Temple's bound with a proved gap for a C₈H₆ non-Kekulé diradical with one triangle and one square in the Hubbard model

The molecule is C₈H₆, with the SMILES [CH2]C1=CC(=C2C=C2)[CH]1. Its eight carbons, numbered in that order, have one π orbital each, and the nine bonds are 1–2–…–7, 2–8, 4–8 and 5–7. The Hamiltonian is H = −t Σ hᵢⱼ + U Σ nᵢ↑nᵢ↓, where hᵢⱼ = Σσ (c†ᵢσ cⱼσ + h.c.) hops along a bond. Here t = 1 and U = 0.5, so energies are in units of t.

With eight π electrons and total spin 1, this finite lattice model has 2,352 multiplets, with energies E₀ ≤ E₁ ≤ …. We bound E₀ from both sides, using only products of the Hamiltonian with vectors.

Bounds are rounded outwards: lower ones (including Temple's ρ) down, and upper ones (the mean energies) up. Differences and percentages come from the printed numbers.

Temple's inequality says that a state with mean energy m and variance σ² gives E₀ ≥ m − σ²/(ρ − m), provided that m < ρ ≤ E₁. It follows from ⟨(H − E₀)(H − ρ)⟩ ≥ 0. A Ritz value for E₁ is an upper bound, so it can't serve as ρ. But the repulsion is positive, so no level Eⱼ falls as U grows, and at U = 0 all are known. The Hückel levels are −2.4142, −1.8912, −0.7046, 0, 0.4142, 1, 1.3174 and 2.2784. Listing their occupations from the lowest up, the free triplets begin:

level | occupations | energy
E₀ | 22211 | −9.6058
E₁ | 222101 | −9.0200
E₂ | 22121 | −8.9012
E₃ | 2221001 | −8.7026
E₄ | 222011 | −8.6058
E₅ | 22112 | −8.4870
E₆ | 221201 | −8.3154
E₇ | 2220101 | −8.2884
E₈ | 2212001 | −7.9980

The free E₁ gives ρ = −9.021, but at U = 0.5 the best trial state has m = −8.7113383, which is above it. So start from E₈ ≥ −7.999 and raise U in steps, with the start and the steps planned from the numerical low spectrum up to the final U. Eⱼ ≥ x means that at most j levels lie below x, so finding i of them in a window under x leaves at most j − i below the window, there and at all larger U. Residuals verify each value to 10⁻⁴ (0.03 s in all, without the planning).

U | known | eigenvalues found below that | conclusion
0.1 | E₈ ≥ −7.999 | −8.0870, −8.1182 | E₆ ≥ −8.119
0.15 | E₆ ≥ −8.119 | −8.2118 | E₅ ≥ −8.212
0.2 | E₅ ≥ −8.212 | −8.2178 | E₄ ≥ −8.218
0.25 | E₄ ≥ −8.218 | −8.2485 | E₃ ≥ −8.249
0.3 | E₃ ≥ −8.249 | −8.3220 | E₂ ≥ −8.323
0.4 | E₂ ≥ −8.323 | −8.3270 | E₁ ≥ −8.328

So ρ = −8.328 is valid at U = 0.5, whereas such a chain from E₅ or E₆ is estimated to end near −8.67 or −8.58. The trial states are Lanczos vectors grown from the free ground triplet, which has Σ⟨nᵢ↑nᵢ↓⟩ = 0.373 + 0.290 + 2×0.186 + 0.341 + 0.184 + 2×0.145 = 1.850, and so m ≈ −9.6058 + 0.5×1.850. The tridiagonal matrix begins with −8.68, −3.14, −3.29, −2.21, 0.84 on its diagonal and 0.37, 1.95, 2.87, 3.95 beside it. Lehmann's bound is Temple's for the vector of the same Krylov space that makes it highest. Widths are shares of the 0.0303 that m gains in all.

Lanczos steps | m ≥ E₀ | σ² | ρ − m | Temple | width | Lehmann | width
0 | −8.681 | 0.135 | 0.353 | −9.07 | 1284% | −9.07 | 1284%
1 | −8.7054 | 0.0165 | 0.3774 | −8.750 | 147% | −8.745 | 131%
2 | −8.7089 | 0.00605 | 0.3809 | −8.725 | 53% | −8.720 | 37%
3 | −8.71018 | 0.00415 | 0.38218 | −8.722 | 39% | −8.7153 | 17%
4 | −8.71084 | 0.00202 | 0.38284 | −8.7162 | 18% | −8.7133 | 8.1%
6 | −8.711287 | 0.000259 | 0.383287 | −8.71197 | 2.3% | −8.71168 | 1.3%
8 | −8.711332 | 0.000029 | 0.383332 | −8.711408 | 0.25% | −8.711382 | 0.17%
10 | −8.7113383 | 0.0000061 | 0.3833383 | −8.711355 | 0.055% | −8.711347 | 0.029%

Taking E₀ ≈ −8.7113383, after no steps the upper bound is off by 0.030 and Temple's by 0.36. The inequality allows the admixed states to sit at ρ, 0.383 above E₀, while their typical excitation energy σ²/(m − E₀) is 0.135/0.030 ≈ 4.5. The numerical E₁ ≈ −8.161 in place of ρ would narrow Temple's last bracket by a factor of 1.44. Temple's last bound is −8.711355, and Lehmann's best gives −8.711347 ≤ E₀ ≤ −8.7113383. This triplet is nondegenerate, with the next at least 0.3833383 higher.